Weighted cluster bounds for the depleted Kondo model on a chain with triangles, 7-rings and four sites per cell at n = 1

Spin-½ electrons move on an infinite one-dimensional lattice with sites A, B, C and D in each cell. Each site i of kind A also has a localized spin ½, labelled i′. Each cell's bonds, with the far end's cell offset in brackets, are of four types:
  α: A–C, A–D
  β: C–D
  γ: A–B(1), B–A(1)
  δ: C–D(1)
Coordination numbers are 4 for A, 2 for B, and 3 for C and D.

  H = −Σ_bonds t T_ij + Σ_sites J_K S_i·S_i′,

with T_ij = Σ_σ (c†_iσ c_jσ + h.c.), n_i = n_i↑ + n_i↓ and S_i the spin at i. Here t = 1; J_K = −2 on A; J_K = 0 on B, C and D. There is n = 1 electron per site, and e is the ground-state energy per site. How well do clusters of 2 to 6 sites, and stars, bound e from below?

Bounds are rounded outwards (lower ones down, upper ones up), and levels are rounded down unless marked “about”. Unless stated otherwise, gaps and percentages come from the printed numbers.

Single bonds. Sharing each site's terms equally among its bonds writes H as a sum of two-site operators h.
  α, 2 per cell (1 = A, 2 = C): h = −T_12 − 0.5 S_1·S_1′. With N = 0 to 4 electrons the lowest levels are 0, −0.0625 − 0.0625√257 ≥ −1.0645, −2.0104, −0.0625 − 0.0625√257 ≥ −1.0645 and 0.
  β, 1 per cell (1 = C, 2 = D): h = −T_12. The levels are 0, −1, −2, −1 and 0.
  γ, 2 per cell (1 = A, 2 = B): the same h as α.
  δ, 1 per cell (1 = C, 2 = D): the same h as β.
The minima add, so e ≥ [2 × (−2.0104) − 2 + 2 × (−2.0104) − 2]/4 = −3.0104.

Stars. Give each site its own terms and half of each of its bonds. Its neighbours then enter through a single orbital 2, with hopping ½√(Σt²).
  A: Σt² = 4 × 1², so h = −T_12 − 2 S_1·S_1′, with lowest levels 0, −0.25 − 0.25√17 ≥ −1.2808, −2.1237, −0.25 − 0.25√17 ≥ −1.2808 and 0 for N = 0 to 4.
  B: Σt² = 2 × 1², so h = −√0.5 T_12, with lowest levels 0, −0.5√2 ≥ −0.7072, −√2 ≥ −1.4143, −0.5√2 ≥ −0.7072 and 0 for N = 0 to 4.
  C and D: Σt² = 3 × 1², so h = −√0.75 T_12, with lowest levels 0, −0.5√3 ≥ −0.8661, −√3 ≥ −1.7321, −0.5√3 ≥ −0.8661 and 0 for N = 0 to 4.
So e ≥ [−2.1237 − 1.4143 + 2 × (−1.7321)]/4 ≥ −1.7506.

Upper bounds come from trial states. Uncorrelated sites, filled at random so as to minimize just the on-site terms, have energy −0.125. A Fermi sea among frozen local spins (a net spin of 0.13 per site) gives e ≤ −1.4900. Matrix-product states of bond dimension 16, 40 and 100 give e ≤ −1.3427, −1.4274 and −1.4689. A gap is the distance from a lower bound to −1.4900, relative to the energy −0.125 + 1.4900 = 1.3650 gained over the uncorrelated sites.

Anderson's clusters. Averaging a ground state over the lattice's symmetries keeps its energy and gives equivalent terms equal means. The equivalent sites are C ~ D. So if a cluster operator h has the same total coefficient, for each type of term, as one cell of H − μ Σ n_i, then 4e − 4μ = ⟨h⟩, which is at least the lowest level λ of h over all sectors of particle number and Sᶻ. Each bound has its own best μ, and a cluster's means refer to a mixture of the lowest states of h with the right density. Several clusters (I, II, …) may share h, and then their λ add. In equal sharing, each of them counts once for every symmetric copy that it has per cell. The table gives the lower bound on e when each total is shared equally, and when the shares are optimized. Sites are named by position, so B1 is site B of cell 1.
row | sites | shape | bonds | largest sector | equal weights | optimized | gap | seconds
(a) | A0 C0 D0; A0 C0 D1; A0 C0 B1 | triangle; path; path | 2α 1β; 1α 1δ; 1α 1γ | 18 | −2.2896 | −2.1698 | 50% | 0.2
(b) | A0 C0 D0; A0 B1 A2; C0 D0 D1 | triangle; path; path | 2α 1β; 2γ; 1β 1δ | 28 | −2.1506 | −2.0007 | 37% | 0.2
(c) | A0 C0 D0 D1; A0 C0 D0 B1 | triangle, one dangling site; triangle, one dangling site | 2α 1β 1δ; 2α 1β 1γ | 52 | −2.1470 | −1.8901 | 29% | 0.4
(d) | A0 C0 D0 D1; A0 B1 A2 B3 | triangle, one dangling site; path | 2α 1β 1δ; 3γ | 104 | −1.9982 | −1.8283 | 25% | 0.5
(e) | A0 C0 D0 B1 D1 | triangle, two dangling sites | 2α 1β 1γ 1δ | 200 | −1.8888 | −1.8831 | 29% | 0.2
(f) | A0 B0 C0 D0 A1 D1 | triangle, three dangling sites | 3α 1β 1γ 1δ | 1250 | −2.0918 | −1.9428 | 33% | 2
(g) | B0 C0 A1 C1 D1 B2 | triangle, three dangling sites | 2α 1β 2γ 1δ | 625 | −1.6410 | −1.6290 | 10% | 0.5
With equal weights (f) loses to some smaller cluster.

Number the sites as listed, from 1. Row (a) has bonds α 12 13, β 23 in I, α 12, δ 23 in II and α 12, γ 13 in III. Its optimized weights, at μ = 0.66, round to
  h on I = −1.14(T_12 + T_13)/2 − T_23 − 0.32 n_1 − 2(n_2 + n_3)/2.
  h on II = −0.28 T_12 − T_23 − 0.03 n_1 + 0.33 n_2 + 0.3 n_3.
  h on III = −0.58 T_12 − 2 T_13 − 2 S_1·S_1′ − 0.31 n_1 − 0.66 n_3 + 0.05 n_2.
With 0, 1, 2, … electrons the lowest levels are about 0.00, −2.32, −4.648, −4.648, −4.648, −4.644, −4.640 on I; 0.00, −0.74, −1.482, −1.485, −1.489, −0.14, 1.20 on II; 0.00, −2.80, −5.177, −5.189, −5.194, −3.76, −1.84 on III. The proved minima give e ≥ [−4.6485 − 1.4890 − 5.1939 + 0.66 × 4]/4 ≥ −2.1729. A separate certificate, not shown, has less rounded coefficients, and its own minima over all particle numbers give −2.1698.

Row (c) has bonds α 12 13, β 23, δ 24 in I and α 12 13, β 23, γ 14 in II. Its optimized weights, at μ = −0.07, round to
  h on I = −0.51 T_12 − 0.09 T_13 − 0.99 T_23 − T_24 − 0.04 n_1 + 0.15 n_2 − 0.17 n_3 + 0.18 n_4.
  h on II = −1.4(T_12 + T_13)/2 − 0.01 T_23 − 2 T_14 − 2 S_1·S_1′ + 0.11 n_1 + 0.07 n_4 − 0.02(n_2 + n_3)/2.
The levels are about 0.00, −1.46, −2.917, −2.912, −2.906, −2.900, −2.894, −1.33, 0.24 on I; 0.00, −2.41, −4.370, −4.373, −4.375, −4.375, −4.375, −2.26, 0.32 on II. The proved minima give e ≥ [−2.9170 − 4.3748 − 0.07 × 4]/4 ≥ −1.8930. A separate certificate with less rounded coefficients gives −1.8901.

Row (d) has bonds α 12 13, β 23, δ 24 in I and γ 12 23 34 in II. Its optimized weights, at μ = 0.11, round to
  h on I = −1.42 T_12 − 0.58 T_13 − T_23 − T_24 − 0.8 S_1·S_1′ − 0.64 n_1 − 0.26 n_2 − 0.41 n_3 + 0.45 n_4.
  h on II = −0.07 T_12 − T_23 − 0.93 T_34 − 0.04 S_1·S_1′ − 1.16 S_3·S_3′ − 0.03 n_1 + 0.56 n_3 − 0.08 n_2 − 0.03 n_4.
The levels are about 0.00, −2.68, −5.229, −5.234, −5.238, −5.238, −5.05, −3.41, −1.72 on I; 0.00, −1.27, −2.34, −2.43, −2.517, −2.514, −2.500, −1.00, 0.84 on II. The proved minima give e ≥ [−5.2379 − 2.5167 + 0.11 × 4]/4 ≥ −1.8287. A separate certificate with less rounded coefficients gives −1.8283.

Row (g) has bonds α 34 35, β 45, γ 13 36, δ 25. In its certificate, at μ = 0, h is the sum over rows of the coefficient times the average of the operators.
operators | equal share | mean at equal shares (uncertified) | optimized coefficient, rounded
T_ij on α bonds, total −2:
  T_34 | 1/2 | 0.90 | −0.82
  T_35 | 1/2 | 0.63 | −1.18
n_i on C and D, total 0:
  n_2 | 1/3 | 1.14 | 0.17
  n_4 | 1/3 | 0.89 | −0.17
  n_5 | 1/3 | 0.93 | 0
The terms that leave no choice add −T_45 − 2(T_13 + T_36)/2 − T_25 − 2 S_3·S_3′.
The levels are about 0.00, −2.68, −5.06, −5.83, −6.516, −6.516, −6.516, −6.516, −6.516, −5.33, −4.07, −2.22, 0.00. The proved minimum gives e ≥ −6.5158/4 ≥ −1.6290. Equal weights let ⟨T_34⟩ exceed ⟨T_35⟩ by 0.27, and the optimum brings both to about 0.71.

Reweighting (g) gains 0.0120, or 7.9% of its gap at equal weights. By the unrounded bounds of separate runs, reweighting only T_ij gives 54% of that gain and only n_i gives 48%.

The gap 0.1390 of (g) splits among the terms of H by the difference of their uncertified means:
term | coefficient per site | mean in the bound | in the best trial state | part of the gap
T_ij on α bonds | −0.5 | 0.7099 | 0.7579 | −0.024
T_ij on β bonds | −0.25 | 1.2209 | 1.1385 | 0.021
T_ij on γ bonds | −0.5 | 1.1877 | 1.0812 | 0.053
T_ij on δ bonds | −0.25 | 1.3588 | 1.0696 | 0.072
S_i·S_i′ on A | −0.5 | 0.0704 | 0.0370 | 0.017

Result: −1.6290 ≤ e ≤ −1.4900, a gap of 10%. The lower bound comes from row (g), as worked above.